Entropy of a four-state model with anisotropic exclusions on the square lattice

Each site of the infinite square lattice is in one of the states a, b, c, d. Neighbours along x may not form the pairs bc, bd, cc or dd, and neighbours along y may not form the pairs bc or dd, in either order. All allowed configurations have weight 1. Bound κ = lim Z^(1/N), where Z sums these weights on a rectangle of N sites with free boundaries. The entropy per site is ln κ.

Bounds are rounded outwards (lower ones down, upper ones up), and the gaps between them come from the printed numbers.

Let λₙ and μₙ be the growth factors of Z per row on an open strip and on a cylinder, with rows of n sites along y. Building Z column by column instead uses a matrix S that is symmetric, because the weights are mirror symmetric. Rayleigh's principle for S, with half of a strip as trial vector, gives κ^(n−m) ≥ λₙ/λₘ for odd m < n, and tr Sⁿ gives κⁿ ≤ μₙ for even n (Calkin–Wilf).

Each growth factor is the top eigenvalue of a transfer matrix T. Rows equivalent under spatial symmetry form one class. Entry (i, j) sums the weights of all rows of class j that can follow one of class i. Rows that are forbidden, or that nothing can follow, are left out.

Strip of 1, on a, b, c, d: T = [1 1 1 1; 1 1 0 0; 1 0 0 1; 1 0 1 0] has the characteristic factor x² − 2x − 2, so λ₁ = 1 + √3 ≈ 2.7321.
Strip of 2, on aa, ab, ac, ad, bb, bd, cc, cd: T = [1 2 2 2 1 2 1 2; 1 2 1 1 1 1 0 0; 1 1 1 2 0 1 0 1; 1 1 2 1 0 0 1 1; 1 2 0 0 1 0 0 0; 1 1 1 0 0 0 0 0; 1 0 0 2 0 0 0 0; 1 0 1 1 0 0 0 1] has the characteristic factor x⁴ − 6x³ − 7x² + 11x − 2, so λ₂ ≈ 6.7980. Closing it changes nothing, so μ₂ = λ₂.
Cylinder of 3, on aaa, aab, aac, aad, abb, abd, acc, acd, bbb, bbd, ccc, ccd: T = [1 3 3 3 3 6 3 6 1 3 1 3; 1 3 2 2 3 4 1 2 1 2 0 0; 1 2 2 3 1 4 1 4 0 1 0 1; 1 2 3 2 1 2 3 4 0 0 1 2; 1 3 1 1 3 2 0 0 1 1 0 0; 1 2 2 1 1 1 1 1 0 0 0 0; 1 1 1 3 0 2 0 2 0 0 0 0; 1 1 2 2 0 1 1 3 0 0 0 1; 1 3 0 0 3 0 0 0 1 0 0 0; 1 2 1 0 1 0 0 0 0 0 0 0; 1 0 0 3 0 0 0 0 0 0 0 0; 1 0 1 2 0 0 0 2 0 0 0 0] maps (37, 24, 23, 24, 16, 14, 14, 15, 11, 8, 7, 9) to (583, 378, 366, 373, 251, 214, 214, 237, 168, 124, 109, 138), so 168/11 ≤ μ₃ ≤ 366/23. Numerically, μ₃ ≈ 15.651.

Each eigenvalue lies between a Rayleigh quotient and the largest ratio (Tv)ᵢ/vᵢ of a positive vector (Collatz–Wielandt), and what follows uses those enclosures unrounded, or the exact values. The table takes the best m, and gives the least gap so far in ln κ over the entropy, Δ ≈ 0.917 per site. The time at n = 5 includes finding μ₅.
n | m | κ ≥ | κ ≤ | gap/Δ | time
2 | 1 | 2.4882 | 2.6074 | 5.1% | <0.01 s
3 | 1 | 2.4959 | – | 4.8% | <0.01 s
4 | 3 | 2.5026 | 2.5057 | 0.13% | <0.01 s
5 | 3 | 2.5027 | – | 0.13% | 0.02 s
6 | 5 | 2.50273 | 2.50287 | 0.0061% | 0.09 s
7 | 5 | 2.50273 | – | 0.0061% | 0.08 s
8 | 7 | 2.5027367 | 2.5027441 | 0.00032% | 2 s
9 | 7 | 2.5027367 | – | 0.00032% | 2 s

Parity matters here: λ₃/λ₂ = 2.5038 exceeds κ and μ₃^(1/3) = 2.5014 is below κ. The trial vector may also weight the states a, b, c, d along each side of the strip: (5, 4, 4, 4) lifts √(λ₃/λ₁) from 2.49599 to 2.50245, and (5, 4, 4, 4) lifts √(λ₅/λ₃) from 2.5027009 to 2.5027359. Strips and cylinders with rows along x give 2.5021 ≤ κ ≤ 2.5039 up to n = 6.

Altogether 2.5027367 ≤ κ ≤ 2.5027441, so 0.9173848 ≤ ln κ ≤ 0.9173878. With activities exp(∓0.005) for state a, μ₈ gives κ ≤ 2.4958093 and κ ≤ 2.5097059. By convexity, with κ ≥ 2.5027367, its share ρ of the sites obeys 0.5543 ≤ ρ ≤ 0.5562.